Young-diagram inequalities for an SU(4) strip with three sites, one square and one pendant site per cell

For each n ∈ ℤ, the sites aₙ, bₙ and cₙ have four states (colours), P swaps two sites, and

H = Σₙ [2 [P(aₙ, bₙ) + P(aₙ, cₙ) + P(cₙ, aₙ₊₂)] + 3 P(aₙ, aₙ₊₁)].

Bound the ground-state energy per cell, e, in exact rationals.

Bounds are rounded outwards (lower ones down, upper ones up). The gap and percentages come from the printed bounds.

Averaged over n, let x = ⟨P(aₙ, bₙ)⟩, y = ⟨P(aₙ, cₙ) + P(cₙ, aₙ₊₂)⟩/2 and z = ⟨P(aₙ, aₙ₊₁)⟩, so that e = 2x + 4y + 3z. A block here is two groups of sites, with one coupling inside each and one between them. The sum P(A) of all swaps in a group equals Σ(column − row) over the boxes of its Young diagram, which has at most four rows and is written by row lengths. The swaps across are P(A; B) = P(A ∪ B) − P(A) − P(B), and α⊗β → γ gives the diagrams of A, B and A ∪ B. A block's lowest level, averaged over its images under the lattice's symmetries, is a linear inequality on the means, and a linear program combines these.

Single bonds give x ≥ −1, y ≥ −1 and z ≥ −1, so e ≥ −2 − 4 − 3 = −9. Such blocks of three or four gain nothing in x, y and z alone.

Blocks of five sites:
- P(a₁, b₂, c₂, a₃; a₂) is least for [211]⊗[1] → [2111], at −5 + 2 = −3, so x + y + 2z ≥ −3 (the last optimum had −4).
- P(c₁, a₂, b₃, c₃; a₃) is least for [211]⊗[1] → [2111], at −5 + 2 = −3, so x + 2y + z ≥ −3 (was −4).
- P(c₁, a₂, c₃, a₄; a₃) is least for [211]⊗[1] → [2111], at −5 + 2 = −3, so y + z ≥ −3/2 (was −2).
Then e = (1/2)(x + y + 2z) + (3/2)(x + 2y + z) + (1/2)(y + z) ≥ −3/2 − 9/2 − 3/4 = −27/4 = −6.75. An optimal point is x = −3/4, y = −3/4, z = −3/4.

Blocks of six sites:
- P(c₁, a₂, b₃, c₃, a₄; a₃) is least for [221]⊗[1] → [2211], at −5 + 2 = −3, tied with [311]⊗[1] → [3111], so x + 2y + 2z ≥ −3 (was −15/4).
Then e = (x + 2y + z) + (x + 2y + 2z) ≥ −3 − 3 = −6. An optimal point is x = −1, y = −1, z = 0.

Bring in the uncoupled p = ⟨P(bₙ, cₙ) + P(cₙ, bₙ₊₂)⟩/2 and q = ⟨P(cₙ, cₙ₊₂)⟩, which must cancel in the end:
- 3P(c₁, b₃, c₃; a₃) − P(c₁, b₃, c₃) is least for [111]⊗[1] → [1111], at 3(−6 + 3) − (−3) = −6, tied with [21]⊗[1] → [211] and [3]⊗[1] → [31], so 3x + 6y − 2p − q ≥ −6.
- P(a₁, b₁, a₃, b₃, c₃; c₁) is least for [221]⊗[1] → [2211], at −5 + 2 = −3, tied with [311]⊗[1] → [3111], so 2y + 2p + q ≥ −3.
Then e = (1/8)x + (3/2)(x + 2y + 2z) + (1/8)(3x + 6y − 2p − q) + (1/8)(2y + 2p + q) ≥ −1/8 − 9/2 − 3/4 − 3/8 = −23/4 = −5.75. An optimal point is x = −1, y = −3/4, z = −1/4, p = −1/2, q = −1/2.

All two-group blocks of up to six among nine consecutive sites (ordered a₁, b₁, c₁, a₂, …), with 18 unknowns, stay at −23/4. The uncoupled p and q were picked with hindsight, by trying subsets of the means in this program's certificate.

From above, take products of antisymmetrized blocks. A swap is −1 inside one, and between blocks its mean is the chance of equal colours. Periods of 1, 2, 3 and 4 cells were searched.
- Single sites, repeated every two cells: give colour 1 to a₁, b₂, c₂ and colour 2 to b₁, c₁, a₂. Then x = 0, y = 0 and z = 0, so e ≤ 0.
- Pairs, repeated every two cells: antisymmetrize a₁b₁ in colours {1, 2} and a₂b₂ in colours {3, 4}; give colour 1 to c₂ and colour 3 to c₁. Then x = −1, y = 0 and z = 0, so e ≤ −2.
- Up to four sites, repeated every four cells: antisymmetrize a₁b₁a₂b₂ in a singlet, c₁a₃b₃c₃ in a singlet and c₂a₄b₄c₄ in a singlet. Then x = −1, y = (4×1/4 − 4×1)/8 = −3/8 and z = (−1 + 3×1/4)/4 = −1/16, so e ≤ −59/16 = −3.6875.

Numerically, weighted clusters of 8 sites certify e ≥ −5.767 (1 s for the best cluster tried), and a matrix-product state of bond dimension 32 certifies e ≤ −4.371 (19 s). The gap between the rational bounds −23/4 and −59/16 is 2.06, about 31% of the best upper bound's depth below the infinite-temperature energy of 2.25.

The matrix-product state has x = −0.900, y = −0.468, z = −0.234, p = −0.435 and q = −0.145 (uncertified).

With coupling J on the z bonds, e = 2x + 4y + Jz. Leaving out the uncoupled pairs, the inequalities above give:

J | optimal x, y, z | e ≥
0 to 4 | −1, −1, 0 | −6
4 to 8 | 0, −1/2, −1 | −2 − J